A wire network of seven cells at flux 1/10 per square

· · 1 · · · ·
2 3 4 5 5 6 7

Equal digits mark the unit squares of one cell, and thin wires follow the cells' outlines. With f = 1/10 flux quanta per square, bound the lowest eigenvalue λ of (−i d/ds − a)², where a is the vector potential along a wire and junctions are Kirchhoff. In a superconductor, λ sets the Little–Parks shift of Tc.

Bounds are rounded outwards (lower ones down, upper ones up). Percentages come from the printed bounds.

From the picture's lower left corner, the junctions are at A(1, 1), B(2, 1), C(3, 1), D(5, 1), E(6, 1), F(1, 0), G(2, 0), H(3, 0), I(5, 0), J(6, 0). A ring of length P whose flux is δ from an integer costs at least (2πδ/P)². Share out each wire's kinetic energy among rings:

cells enclosed | wires | P | flux | level | share | share×level ≥
1 | BC BC′ | 4 | 1/10 | π²/400 | 1/2 | 0.0123
2 | AF AF′ | 4 | 1/10 | π²/400 | 1/2 | 0.0123
3 | AB AF BG FG | 4 | 1/10 | π²/400 | 1/6 | 0.0041
5 | CD CH DI HI | 6 | 1/5 | π²/225 | 1/2 | 0.0219
6 | DE DI EJ IJ | 4 | 1/10 | π²/400 | 1/6 | 0.0041
7 | EJ EJ′ | 4 | 1/10 | π²/400 | 1/2 | 0.0123
1, 4 | BC′ BG CH GH | 6 | 1/5 | π²/225 | 1/3 | 0.0146
2, 3 | AB AF′ BG FG | 6 | 1/5 | π²/225 | 1/3 | 0.0146
6, 7 | DE DI EJ′ IJ | 6 | 1/5 | π²/225 | 1/3 | 0.0146
1, 2, 3, 4 | AB AF′ BC′ CH FG GH | 10 | 2/5 | 4π²/625 | 1/6 | 0.0105
3, 4, 5, 6 | AB AF BC CD DE EJ FG GH HI IJ | 12 | 1/2 | π²/144 | 1/3 | 0.0228
4, 5, 6, 7 | BC BG CD DE EJ′ GH HI IJ | 12 | 1/2 | π²/144 | 1/6 | 0.0114

No wire's shares may exceed 1 in all, and each wire collects share×level from every ring through it. The phase θ is for later.

wire | cells beside it | ℓ | θ = 2πf∫x dy | share used | cost per probability
AB | 3 | 1 | 0 | 1 | 0.0041 + 0.0146 + 0.0105 + 0.0228 = 0.0520
AF | 2, 3 | 1 | −π/5 | 1 | 0.0123 + 0.0041 + 0.0228 = 0.0392
AF′ | 2 | 3 | 0 | 1 | 0.0123 + 0.0146 + 0.0105 = 0.0374
BC | 1, 4 | 1 | 0 | 1 | 0.0123 + 0.0228 + 0.0114 = 0.0465
BC′ | 1 | 3 | −π/5 | 1 | 0.0123 + 0.0146 + 0.0105 = 0.0374
BG | 3, 4 | 1 | −2π/5 | 1 | 0.0041 + 0.0146 + 0.0146 + 0.0114 = 0.0447
CD | 5 | 2 | 0 | 1 | 0.0219 + 0.0228 + 0.0114 = 0.0561
CH | 4, 5 | 1 | −3π/5 | 1 | 0.0219 + 0.0146 + 0.0105 = 0.0470
DE | 6 | 1 | 0 | 1 | 0.0041 + 0.0146 + 0.0228 + 0.0114 = 0.0529
DI | 5, 6 | 1 | −π | 1 | 0.0219 + 0.0041 + 0.0146 = 0.0406
EJ | 6, 7 | 1 | −6π/5 | 1 | 0.0041 + 0.0123 + 0.0228 = 0.0392
EJ′ | 7 | 3 | −7π/5 | 1 | 0.0123 + 0.0146 + 0.0114 = 0.0383
FG | 3 | 1 | 0 | 1 | 0.0041 + 0.0146 + 0.0105 + 0.0228 = 0.0520
GH | 4 | 1 | 0 | 1 | 0.0146 + 0.0105 + 0.0228 + 0.0114 = 0.0593
HI | 5 | 2 | 0 | 1 | 0.0219 + 0.0228 + 0.0114 = 0.0561
IJ | 6 | 1 | 0 | 1 | 0.0041 + 0.0146 + 0.0228 + 0.0114 = 0.0529

The cheapest wire bounds the whole, so λ ≥ 0.0374, set by AF′ and BC′. From above, London's trial state has constant modulus. If its phase winds (0, 0, 0, 0, 0, 0, 0) times around the cells, its loop currents 2πj obey Kirchhoff's equations, with lengths as resistances and winding − flux as the source:

4j₁ − j₄ = −1/10
4j₂ − j₃ = −1/10
−j₂ + 4j₃ − j₄ = −1/10
−j₁ − j₃ + 4j₄ − j₅ = −1/10
−j₄ + 6j₅ − j₆ = −1/5
−j₅ + 4j₆ − j₇ = −1/10
−j₆ + 4j₇ = −1/10

Thus j ≈ (−0.04004, −0.03734, −0.04937, −0.06015, −0.05119, −0.04698, −0.03675), and Σj×(right side) ≈ 0.03730. Times 4π², over the total length 24, this gives λ ≤ 0.06136. The windings (0, 0, 0, 0, 1, 0, 0) give the next-lowest value, 0.1950.

Solving on each wire gives an exact count. The levels below k² number Σ⌊kℓ/π⌋ plus the negative pivots of the Hermitian matrix with diagonal Σ cot kℓ and off-diagonals −Σexp(iθ)/sin kℓ.

Here every kℓ is below π, so only the pivots count.

k | pivots, A to J | count
0.2467 | 9.04, 11.2, 8.31, 9.27, 7.23, 5.14, 5.04, 2.41, 5.27, 0.0040 | 0
0.2468 | 9.03, 11.1, 8.31, 9.26, 7.22, 5.14, 5.04, 2.41, 5.26, −0.00067 | 1

The count gives 0.060860 ≤ λ ≤ 0.060911. The rings reach 61% of that upper bound, and London's exceeds it by 0.74%.

The three methods at this and other fields:

flux f | rings' bound, best shares | λ | London's bound | windings
1/12 | 0.0276 | 0.0423 to 0.0425 | 0.0427 | (0, 0, 0, 0, 0, 0, 0)
1/10 | 0.0393 | 0.060860 to 0.060911 | 0.0614 | (0, 0, 0, 0, 0, 0, 0)
1/6 | 0.0983 | 0.160 to 0.161 | 0.171 | (0, 0, 0, 0, 0, 0, 0)
1/4 | 0.137 | 0.245 to 0.246 | 0.265 | (0, 0, 0, 0, 1, 0, 0)
1/3 | 0.0978 | 0.320 to 0.321 | 0.402 | (0, 0, 1, 0, 1, 0, 0)
5/12 | 0.0496 | 0.318 to 0.319 | 0.489 | (0, 0, 1, 0, 1, 0, 1)
1/2 | 0.154 | 0.299 to 0.300 | 0.468 | (0, 1, 0, 1, 1, 0, 1)